50 electrons in a two-dimensional parabolic dot

N = 50 electrons have H = Σ½(pᵢ² + rᵢ²) + ΣV(rᵢⱼ) on ℝ², in oscillator units, with V = 2/r for each of 1225 pair distances r. The ratio of the oscillator length to the effective Bohr radius is thus 2. E is the ground-state energy.

Bounds are rounded outwards (lower ones down, upper ones up); a tiny safety margin can shift even round values. Gaps come from the printed numbers.

Filling shells gives 2 × 1 + 4 × 2 + 6 × 3 + 8 × 4 + 10 × 5 + 12 × 6 + 8 × 7 = 238 for V = 0, of which 237 is internal. Keeping fractions x of the internal kinetic energy and y of the trap leaves 237√(xy).

Tangent: convexity in r² gives 1/r ≥ 3/(2 × 4.9) − r²/(2 × 4.9³). Over 1225 pairs that uses 50 × 2/4.9³ = 0.84999 of the trap, so E ≥ 1 + 237√0.15001 + 3675/4.9, at least 842.79.

Pairs: give them 0.15 of the kinetic energy and 0.86 of the trap, as 0.3p²/50 + 0.86r²/100 + 2/r each. Its levels are certified to be at least 0.6270 if even and 0.6273 if odd, and the Young diagram [2²⁵] allows the most even pairs, (1225 − 575)/2 = 325. So E ≥ 1 + 237√(0.85 × 0.14) + 325 × 0.6270 + 900 × 0.6273 ≥ 851.10. Giving them everything, as Hall and Post do, yields 836.68.

Onsager: centre a countercharge 50 on the centre of mass, ρ = 0, with surface density ∝ √(6.45² − ρ²). In the plane its potential is at least 37.5π(1 − ρ²/83.205)/6.45, and its self-energy is 750π/6.45. Spreading each electron on a sphere of radius 6.45/√150 costs at most √150/6.45. As field energy is positive, ΣV + 0.87808 × ½Σρᵢ² ≥ 2 × (547.952 − 94.941) up to rounding, so E ≥ 1 + 237√0.12192 + 906.022, at least 989.77.

From above, average the C(14, 8) determinants of least quanta at internal frequency Ω. By relative quanta q, with 1/r in units of √(πΩ/2):
q | pairs | ⟨1/r⟩ | product
0 | 7553/128 | 1 | 59.008
1 | 406677/1664 | 1/2 | 122.199
2 | 301143/3328 | 1/2 | 45.244
3 | 219675/832 | 3/8 | 99.012
4 | 266675/3328 | 3/8 | 30.049
5 | 169875/832 | 5/16 | 63.805
6 | 91175/1664 | 5/16 | 17.123
7 | 12825/104 | 35/128 | 33.720
8 | 11925/416 | 35/128 | 7.838
9 | 89325/1664 | 63/256 | 13.211
10 | 32043/3328 | 63/256 | 2.369
11 | 9801/832 | 231/1024 | 2.657
12 | 231/256 | 231/1024 | 0.204
The sum is 496.439, so the energy is 1 + 118.5(Ω + 1/Ω) + 1244.388√Ω, and Ω = 0.31 gives E ≤ 1112.84.

Relative to the shift 1112.84 − 238, the gaps are 31% for the tangent, 30% for pairs and 14% for Onsager, so 989.77 ≤ E ≤ 1112.84.

For other N:
N | free | tangent point | tangent bound | radius | Onsager | Ω | upper
25 | 85 | 3.95 | 265.33 | 5.2 | 291.38 | 0.35 | 344.53
49 | 231 | 4.9 | 814.99 | 6.4 | 955.46 | 0.31 | 1075.60
51 | 245 | 4.95 | 871.02 | 6.5 | 1024.52 | 0.31 | 1150.56
100 | 670 | 6.15 | 2666.11 | 8 | 3291.04 | 0.27 | 3573.70